Barta bounds for the odd (2,3) level of charges 2 and 1 in a plane at R = 20

An electron in ℝ² has H = −½Δ − 2/r_A − 1/r_B in atomic units, with A and B fixed 20 apart. With ξ = (r_A+r_B)/20 and η = (r_B−r_A)/20, the odd (2,3) state is y f(ξ)g(η), y being the coordinate across the axis, where f has 2 nodes and g has 3 nodes. We enclose its energy E without any integral.

Bounds are rounded outwards (lower ones down, upper ones up). Gaps come from the printed bounds.

For E = −(1/200)p², 2r_Ar_B(H−E) acts on fg as the sum of
X = −(ξ²−1)∂² − 3ξ∂ + p²(ξ²−1) − 60ξ and Y = −(1−η²)∂² + 3η∂ + p²(1−η²) − 20η.
X's third eigenvalue α and Y's fourth β grow with p and cancel at this level, so α + β ≥ 0 at some p proves E ≥ −(1/200)p². Barta's inequality, applied between the nodes, keeps them within the ranges of Xf/f and Yg/g for trial functions with the right numbers of nodes. These ratios have poles unless Xf and Yg vanish at the nodes.

From below, take p = 4.626, t = (ξ−1)/(ξ+1) in [0,1), and f = (ξ+1)^(4.9851) e^(−4.626ξ)h(t). Then Xf/f has the term (9.252×6.4851 − 60)ξ ≥ 0.0001452, and the rest is −53.5998 − 27.3438t − [t(1−t)²h″ + (1.5 − 10.5338t − 9.4702t²)h′]/h. Put h = (t−0.07484)(t−0.2511)exp(∫v dt) with v ≈ 0.5415 − 0.1180t, which makes Xf vanish at 0.07484 and 0.2511. That makes the rest
−28.3956 − 0.3842t + 1.3296t² − 1.0904t³ + 0.1557t⁴ − 0.0139t⁵,
whose turning and end values are −28.3956 at t = 0, −28.4279 at 0.19, −28.3498 at 0.76 and −28.3988 at 1. Adding the ξ term's 0.0001452, α ≥ −28.428.
Put g = (η+0.3004)(η−0.5555)(η−0.8984)exp(∫v dη) with v = ℓ + (η+0.3004)(η−0.5555)(η−0.8984)(−0.0732), where ℓ ≈ 2.1348 + 1.8729η − 0.7200η² has the least degree that makes Yg vanish at −0.3004, 0.5555 and 0.8984. Then Yg/g = 21.3999 − 20η − 21.3999η² − (1−η²)(6.3791 + 6.6652η + 0.5715η² − 2.6858η³ + 0.1304η⁴ + 0.0930η⁵ + 0.0054η⁶) + 3η(2.1239 + 1.8684η − 0.6356η² − 0.0732η³) − (−13.6230 − 19.3755η − 10.0066η² + 3.9822η³ + 0.4392η⁴), the last bracket coming from differentiating the factor (η+0.3004)(η−0.5555)(η−0.8984). That is
28.6437 − 0.9181η + 0.0195η² + 3.4621η³ − 0.2177η⁴ − 2.7789η⁵ + 0.1250η⁶ + 0.0930η⁷ + 0.0054η⁸,
whose turning and end values are 28.7177 at η = −1, 28.4477 at −0.83, 28.8332 at −0.32, 28.4539 at 0.32, 28.7479 at 0.80 and 28.4341 at 1. So β ≥ 28.434, α + β ≥ 0.006, and E ≥ −(1/200)(4.626)² ≥ −0.10700. Here and below, coefficients are shown rounded, but each step and value uses the exact ones.

From above, take p = 4.6, and f = (ξ+1)^(5.021) e^(−4.6ξ)h(t). Then Xf/f has the term (9.2×6.521 − 60)ξ ≤ −0.0068, and the rest is −53.7247 − 27.7209t − [t(1−t)²h″ + (1.5 − 10.358t − 9.542t²)h′]/h. Put h = (t−0.0759)(t−0.2535)exp(∫v dt) with v ≈ 0.5583 − 0.1343t, which makes Xf vanish at 0.0759 and 0.2535. That makes the rest
−28.8821 − 0.3530t + 1.2218t² − 1.2395t³ + 0.1860t⁴ − 0.0180t⁵,
whose turning and end values are −28.8821 at t = 0, −28.9135 at 0.21, −28.8966 at 0.53 and −29.0848 at 1. Adding the ξ term's −0.0068, α ≤ −28.888.
Put g = (η+0.31)(η−0.554)(η−0.898)exp(∫v dη) with v = ℓ + (η+0.31)(η−0.554)(η−0.898)(−0.152), where ℓ ≈ 2.1307 + 1.8947η − 0.7555η² has the least degree that makes Yg vanish at −0.31, 0.554 and 0.898. Then Yg/g = 21.16 − 20η − 21.16η² − (1−η²)(6.3283 + 6.7914η + 0.6543η² − 2.8372η³ − 0.2352η⁴ + 0.1769η⁵ + 0.0231η⁶) + 3η(2.1073 + 1.8875η − 0.5819η² − 0.152η³) − (−13.5152 − 19.1231η − 10.5404η² + 3.8384η³ + 0.912η⁴)
= 28.3469 − 1.3464η + 0.7169η² + 4.0446η³ − 0.4784η⁴ − 3.0141η⁵ − 0.2583η⁶ + 0.1769η⁷ + 0.0231η⁸,
whose turning and end values are 28.4892 at η = −1, 28.4432 at −0.92, 28.7630 at −0.44, 28.1054 at 0.30, 28.5916 at 0.82 and 28.2111 at 1. So β ≤ 28.763, α + β ≤ −0.125, and E ≤ −(1/200)(4.6)² ≤ −0.10580.

At p = 4.626, α's floor −28.428 becomes −35.17 with the node 0.07484 at 0.06484, −204.33 with the node 0.07484 at 0.08484, −140.10 with the node 0.2511 at 0.2411 and −31.77 with the node 0.2511 at 0.2611. At p = 4.626, β's floor 28.434 becomes 27.61 with the node −0.3004 at −0.3504, 26.74 with the node −0.3004 at −0.2504, 18.43 with the node 0.5555 at 0.5055, 14.95 with the node 0.5555 at 0.6055, −4.80 with the node 0.8984 at 0.8484, −31.22 with the node 0.8984 at 0.9484 and 28.32 without the coefficient −0.0732. Without (ξ+1)^(4.9851), Xf/f would fall like −46.122ξ and give no bound.

Tuning p, the nodes and the polynomials in the two exponents, of the listed degrees in t and η, gives these bounds on E. It starts from a fit to the finite-difference results below. The slack is how far the floors lie under α and β at the true p.
degrees | lower | upper | gap/(−E) | slack under α, β | time
2, 3 | −0.10700 | −0.10618 | 0.77% | 0.02, 0.1 | 0.1 s
2, 4 | −0.10696 | −0.10630 | 0.62% | 0.02, 0.1 | 0.2 s
3, 5 | −0.106762 | −0.106681 | 0.076% | 0.0001, 0.02 | 0.1 s
3, 6 | −0.106745 | −0.106706 | 0.037% | 0.0001, 0.008 | 0.1 s
4, 7 | −0.106736 | −0.106720 | 0.015% | 3×10⁻⁵, 0.004 | 0.2 s
5, 9 | −0.1067293 | −0.1067276 | 0.0016% | <10⁻⁶, 0.0003 | 0.2 s
6, 11 | −0.106728605 | −0.106728511 | 8.8×10⁻⁵% | <10⁻⁶, 2×10⁻⁵ | 0.3 s

Finite differences, uncertified, give E ≈ −0.106729 and α = −β ≈ −28.52, with f vanishing at t ≈ 0.075 and 0.252 and g vanishing at η ≈ −0.302, 0.554 and 0.898.